A sum of squares for free fermions on an infinite chain of linked squares

The c are fermion operators, and n = c†c. The number of particles is free. H is the sum of h over all shifts of the site numbers by multiples of 4. Enclose the ground-state energy per cell, e₀, for
  h = 2n₁ − n₄ − (c†₁c₂ + c†₁c₃ + c†₂c₄ + c†₃c₄ + c†₄c₅ + h.c.)

Bounds are rounded outwards (lower ones down, upper ones up). Percentages come from the rounded numbers as printed.

The aim is to write the energy as a constant plus squares A†A, whose means cannot be negative. H is unchanged by complex conjugation and shifts. Average the ground state over the group that these generate, and write ≃ between operators that then have equal means. Then h ≃ 2n₁ − n₄ − 2c†₁c₂ − 2c†₁c₃ − 2c†₂c₄ − 2c†₃c₄ − 2c†₄c₅. Take
  A₁ = c₄ − 5c₅ + 2c₆ + 2c₇ − c₈
    A₁†A₁ = n₄ + 25n₅ + 4n₆ + 4n₇ + n₈ − (5c†₄c₅ − 2c†₄c₆ − 2c†₄c₇ + c†₄c₈ + 10c†₅c₆ + 10c†₅c₇ − 5c†₅c₈ − 4c†₆c₇ + 2c†₆c₈ + 2c†₇c₈ + h.c.) ≃ 25n₁ + 4n₂ + 4n₃ + 2n₄ − 20c†₁c₂ − 20c†₁c₃ + 10c†₁c₄ + 8c†₂c₃ − 4c†₂c₄ − 4c†₃c₄ − 10c†₄c₅ + 4c†₄c₆ + 4c†₄c₇ − 2c†₄c₈
  A₂ = c₁ + 4c₂ + 4c₃ − 6c₄ + 6c₅ − 3c₈
    A₂†A₂ = n₁ + 16n₂ + 16n₃ + 36n₄ + 36n₅ + 9n₈ + (4c†₁c₂ + 4c†₁c₃ − 6c†₁c₄ + 6c†₁c₅ − 3c†₁c₈ + 16c†₂c₃ − 24c†₂c₄ + 24c†₂c₅ − 12c†₂c₈ − 24c†₃c₄ + 24c†₃c₅ − 12c†₃c₈ − 36c†₄c₅ + 18c†₄c₈ − 18c†₅c₈ + h.c.) ≃ 37n₁ + 16n₂ + 16n₃ + 45n₄ + 8c†₁c₂ + 8c†₁c₃ − 48c†₁c₄ + 12c†₁c₅ − 6c†₁c₈ + 32c†₂c₃ − 48c†₂c₄ + 48c†₂c₅ − 24c†₂c₈ − 48c†₃c₄ + 48c†₃c₅ − 24c†₃c₈ − 72c†₄c₅ + 36c†₄c₈
  A₃ = c†₄ + c†₅ + c†₆ + c†₇ + c†₈
    A₃†A₃ = 5 − n₄ − n₅ − n₆ − n₇ − n₈ − (c†₄c₅ + c†₄c₆ + c†₄c₇ + c†₄c₈ + c†₅c₆ + c†₅c₇ + c†₅c₈ + c†₆c₇ + c†₆c₈ + c†₇c₈ + h.c.) ≃ 5 − n₁ − n₂ − n₃ − 2n₄ − 2c†₁c₂ − 2c†₁c₃ − 2c†₁c₄ − 2c†₂c₃ − 2c†₂c₄ − 2c†₃c₄ − 2c†₄c₅ − 2c†₄c₆ − 2c†₄c₇ − 2c†₄c₈
  A₄ = c†₁ + 4c†₂ + 4c†₃ + 8c†₄ + 2c†₅ − c†₈
    A₄†A₄ = 102 − n₁ − 16n₂ − 16n₃ − 64n₄ − 4n₅ − n₈ − (4c†₁c₂ + 4c†₁c₃ + 8c†₁c₄ + 2c†₁c₅ − c†₁c₈ + 16c†₂c₃ + 32c†₂c₄ + 8c†₂c₅ − 4c†₂c₈ + 32c†₃c₄ + 8c†₃c₅ − 4c†₃c₈ + 16c†₄c₅ − 8c†₄c₈ − 2c†₅c₈ + h.c.) ≃ 102 − 5n₁ − 16n₂ − 16n₃ − 65n₄ − 8c†₁c₂ − 8c†₁c₃ − 12c†₁c₄ − 4c†₁c₅ + 2c†₁c₈ − 32c†₂c₃ − 64c†₂c₄ − 16c†₂c₅ + 8c†₂c₈ − 64c†₃c₄ − 16c†₃c₅ + 8c†₃c₈ − 32c†₄c₅ + 16c†₄c₈
Let W = 14A₁†A₁ + A₂†A₂ + 28A₃†A₃ + 3A₄†A₄, and compare it with the energy term by term:
operator | coefficient in W | in 180h
c†₁c₂ | 14·(−20) + 8 + 28·(−2) + 3·(−8) = −352 | −360
c†₁c₃ | 14·(−20) + 8 + 28·(−2) + 3·(−8) = −352 | −360
c†₂c₄ | 14·(−4) − 48 + 28·(−2) + 3·(−64) = −352 | −360
c†₃c₄ | 14·(−4) − 48 + 28·(−2) + 3·(−64) = −352 | −360
c†₄c₅ | 14·(−10) − 72 + 28·(−2) + 3·(−32) = −364 | −360
n₁ | 14·25 + 37 + 28·(−1) + 3·(−5) = 344 | 360
n₄ | 14·2 + 45 + 28·(−2) + 3·(−65) = −178 | −180
c†₄c₆ | 14·4 + 28·(−2) = 0 | 0
c†₄c₇ | 14·4 + 28·(−2) = 0 | 0
c†₄c₈ | 14·(−2) + 36 + 28·(−2) + 3·16 = 0 | 0
c†₁c₄ | 14·10 − 48 + 28·(−2) + 3·(−12) = 0 | 0
n₂ | 14·4 + 16 + 28·(−1) + 3·(−16) = −4 | 0
c†₂c₃ | 14·8 + 32 + 28·(−2) + 3·(−32) = −8 | 0
n₃ | 14·4 + 16 + 28·(−1) + 3·(−16) = −4 | 0
c†₁c₅ | 12 + 3·(−4) = 0 | 0
c†₁c₈ | −6 + 3·2 = 0 | 0
c†₂c₅ | 48 + 3·(−16) = 0 | 0
c†₂c₈ | −24 + 3·8 = 0 | 0
c†₃c₅ | 48 + 3·(−16) = 0 | 0
c†₃c₈ | −24 + 3·8 = 0 | 0
1 | 28·5 + 3·102 = 446 | 0
So 180h ≃ W − 446 + 16n₁ + 4n₂ + 4n₃ − 2n₄ − 8c†₁c₂ − 8c†₁c₃ + 8c†₂c₃ − 8c†₂c₄ − 8c†₃c₄ + 4c†₄c₅. As ⟨W⟩ ≥ 0 and products of n's have means in [0, 1] and the other terms in [−½, ½], e₀ ≥ (−446 − 2 − 4 − 4 − 4 − 4 − 4 − 2)/180 = −47/18 ≥ −2.6112.

For an upper bound, take the state (unnormalized; a ket lists its sites' occupations, and its own creation operators stand in the order of those sites), repeated every four sites:
  2|1100⟩ + 2|1010⟩ + 4|1001⟩ + 3|0110⟩ + 7|0101⟩ + 2|0011⟩ on sites 3, 4, 5 and 6, with ⟨c†₅c₆⟩ = 29/86, ⟨c†₃c₄⟩ = 17/43, ⟨c†₄c₅⟩ = 9/43, ⟨n₅⟩ = 17/86, ⟨n₄⟩ = 31/43
The blocks are created one after another. Between two of them, hopping has mean 0, and densities are independent. This gives −2·(29/86) − 2·(17/43) − 2·(9/43) = −81/43 from the hopping and 2·(17/86) − 31/43 = −14/43 from the site terms. So ⟨h⟩ = −95/43 ≤ −2.2093.

Hence −2.6112 ≤ e₀ ≤ −2.2093, a gap of 21% of the energy that the trial state gains by hopping (1.884). A ring of 12 sites gives −2.326 (uncertified).